Counting the bound states of the well sech⁴(r)

In the continuum in three dimensions, H = −∇² + V(r) (ħ = 1, mass ½), with V(r) = −500 sech⁴(r). For E = 0, −100 and −200, limit the number N(ℓ) of levels below E with angular momentum ℓ, and the total Σ(2ℓ + 1)N(ℓ).

Limits and their constants are rounded outwards to the digits shown (lower ones down, upper ones up), before being turned into whole counts. The tables' limits and the percentages come from the printed numbers.

In t = ln r, N(ℓ) counts the levels of −d²/dt² − q below −λ², where λ = ℓ + ½ and q = r²(E − V). At E = 0, q = 500r² sech⁴(r), which peaks at r ≈ 0.77. As q ≤ 100.24 ≤ 10.5², only ℓ ≤ 9 can count (Hardy). Each nodal interval needs its own share of ∫q₊^p dt, where q₊ = max(q, 0) (Bargmann for p = 1, otherwise Glaser–Martin–Grosse–Thirring):
∫q₊ dt ≈ 147.72, times 1/2, gives N ≤ 73.86/λ
∫q₊² dt ≈ 10078, times 3/16, gives N ≤ 1890/λ³
∫q₊⁴ dt ≈ 7.0194×10⁷, times 945/8192, gives N ≤ 8098000/λ⁷
∫√q₊ dt ≈ 22.361, times 2/π, gives N ≤ 14.24, as V is monotonic (Calogero–Cohn)
Solvable wells in t, with y ∝ r^b, give both limits. Morse's c + A(2y − y²) has ⌈(√A − √(λ² − c))/|b| − ½⌉ levels. Pöschl and Teller's c + Ay/(1 + y)² has ⌈(√(A + b²/4) − 2√(λ² − c))/b − ½⌉ levels. A negative count means none. Interval arithmetic proves:
(a) Aimed at ℓ = 6, y = √(r/0.77) allows q ≥ −375.52 + 470(2y − y²), so N ≥ ⌈42.858 − 2√(λ² + 375.52)⌉.
(b) Aimed at ℓ = 0, y = (r/0.91)^(3/2) allows q ≥ −1.41 + 88(2y − y²), so N ≥ ⌈5.753 − 2√(λ² + 1.41)/3⌉.
(c) Aimed at ℓ = 6, y = (r/0.73)³ allows q ≤ 16.1 + 360y/(1 + y)², so N ≤ ⌈5.845 − 2√(λ² − 16.1)/3⌉ for λ² > 16.1.
(d) Aimed at ℓ = 0, y = (r/0.58)^(5/2) allows q ≤ 0.12 + 560y/(1 + y)², so N ≤ ⌈8.979 − 4√(λ² − 0.12)/5⌉.
The table has the three integral limits that depend on λ, which are to be rounded down, and the lettered ones, which are to be rounded up. Then come the range that all the limits prove, Calogero and Cohn's included, and the true N from a validated node count.
ℓ | p=1 | p=2 | p=4 | (a) | (b) | (c) | (d) | proved | N
0 | 147.8 | 15200 | 1040000000 | 4.08 | 4.89 | none | 8.70 | 5–9 | 7
1 | 49.3 | 560 | 474000 | 3.98 | 4.47 | none | 7.82 | 5–8 | 6
2 | 29.6 | 121 | 13300 | 3.78 | 3.90 | none | 6.999 | 4–7 | 6
3 | 21.2 | 44.1 | 1260 | 3.47 | 3.28 | none | 6.20 | 4–7 | 5
4 | 16.5 | 20.8 | 217 | 3.07 | 2.65 | 4.49 | 5.39 | 4–5 | 4
5 | 13.5 | 11.4 | 53.2 | 2.57 | 2.001 | 3.34 | 4.59 | 3–4 | 3
6 | 11.4 | 6.89 | 16.6 | 1.97 | 1.34 | 2.44 | 3.79 | 2–3 | 3
7 | 9.85 | 4.48 | 6.07 | 1.29 | 0.69 | 1.63 | 2.99 | 2 | 2
8 | 8.69 | 3.08 | 2.53 | 0.53 | 0.03 | 0.85 | 2.19 | 1 | 1
9 | 7.78 | 2.21 | 1.16 | −0.31 | −0.63 | 0.11 | 1.39 | 0–1 | 0
The total, 245, is bracketed by 5 + 15 + 20 + 28 + 36 + 33 + 26 + 30 + 17 = 210 and 9 + 24 + 35 + 49 + 45 + 44 + 39 + 30 + 17 + 19 = 311. For ℓ ≤ 9, Bargmann alone allows 1420, and all the integrals 662. Numerically, as λ rises from ½, N drops at λ ≈ 1.0796, 2.5596, 3.9848, 5.3712, 6.7282, 8.0621 and 9.3770. These have Σλ ≈ 37.1625 and Σλ³ ≈ 1889.35, which are 50% and 99.97% of their Lieb–Thirring limits, 73.86 and 1890.

At E = −100, q = 100r²(5 sech⁴(r) − 1), which peaks at r ≈ 0.59 and vanishes at 0.958. As q ≤ 55.23 ≤ 7.5², only ℓ ≤ 6 can count. The integrals are about 64.491, 2440.9, 5195900 and 13.148, so N ≤ 32.25/λ, 457.7/λ³, 599400/λ⁷ and 8.38.
(a) Aimed at ℓ = 4, y = (r/0.59)^(3/2) allows q ≥ −9.94 + 65(2y − y²), so N ≥ ⌈4.874 − 2√(λ² + 9.94)/3⌉.
(b) Aimed at ℓ = 0, y = (r/0.59)² allows q ≥ 55(2y − y²), so N ≥ ⌈3.208 − λ/2⌉.
(c) Aimed at ℓ = 4, y = (r/0.53)⁴ allows q ≤ 12.55 + 200y/(1 + y)², so N ≤ ⌈3.071 − √(λ² − 12.55)/2⌉ for λ² > 12.55.
(d) Aimed at ℓ = 0, y = (r/0.48)^(5/2) allows q ≤ 0.15 + 248y/(1 + y)², so N ≤ ⌈5.820 − 4√(λ² − 0.15)/5⌉.
ℓ | p=1 | p=2 | p=4 | (a) | (b) | (c) | (d) | proved | N
0 | 64.5 | 3670 | 76800000 | 2.74 | 2.95 | none | 5.57 | 3–6 | 4
1 | 21.5 | 136 | 35100 | 2.54 | 2.45 | none | 4.67 | 3–5 | 3
2 | 12.9 | 29.3 | 983 | 2.19 | 1.95 | none | 3.85 | 3–4 | 3
3 | 9.22 | 10.7 | 93.2 | 1.73 | 1.45 | none | 3.04 | 2–4 | 2
4 | 7.17 | 5.03 | 16.1 | 1.21 | 0.95 | 1.69 | 2.24 | 2 | 2
5 | 5.87 | 2.76 | 3.94 | 0.64 | 0.45 | 0.97 | 1.44 | 1 | 1
6 | 4.97 | 1.67 | 1.23 | 0.05 | −0.05 | 0.35 | 0.63 | 1 | 1
The total, 84, is bracketed by 3 + 9 + 15 + 14 + 18 + 11 + 13 = 83 and 6 + 15 + 20 + 28 + 18 + 11 + 13 = 111.

At E = −200, q = 100r²(5 sech⁴(r) − 2), which peaks at r ≈ 0.46 and vanishes at 0.703. As q ≤ 27.97 ≤ 5.5², only ℓ ≤ 4 can count. The integrals are about 30.581, 579.74, 314230 and 8.8903, so N ≤ 15.30/λ, 108.8/λ³, 36250/λ⁷ and 5.66.
(a) Aimed at ℓ = 3, y = (r/0.46)^(3/2) allows q ≥ −8.28 + 36(2y − y²), so N ≥ ⌈3.500 − 2√(λ² + 8.28)/3⌉.
(b) Aimed at ℓ = 0, y = (r/0.46)² allows q ≥ −0.05 + 28(2y − y²), so N ≥ ⌈2.145 − √(λ² + 0.05)/2⌉.
(c) Aimed at ℓ = 3, y = (r/0.43)⁴ allows q ≤ 6.81 + 92y/(1 + y)², so N ≤ ⌈1.950 − √(λ² − 6.81)/2⌉ for λ² > 6.81.
(d) Aimed at ℓ = 0, y = (r/0.39)^(5/2) allows q ≤ 0.08 + 120y/(1 + y)², so N ≤ ⌈3.911 − 4√(λ² − 0.08)/5⌉.
ℓ | p=1 | p=2 | p=4 | (a) | (b) | (c) | (d) | proved | N
0 | 30.6 | 871 | 4640000 | 1.55 | 1.87 | none | 3.59 | 2–4 | 3
1 | 10.2 | 32.3 | 2130 | 1.33 | 1.38 | none | 2.74 | 2–3 | 2
2 | 6.12 | 6.97 | 59.4 | 0.95 | 0.89 | none | 1.93 | 1–2 | 2
3 | 4.38 | 2.54 | 5.64 | 0.47 | 0.39 | 0.79 | 1.13 | 1 | 1
4 | 3.40 | 1.20 | 0.98 | −0.07 | −0.11 | 0.12 | 0.32 | 0 | 0
The total, 26, is bracketed by 2 + 6 + 5 + 7 = 20 and 4 + 9 + 10 + 7 = 30.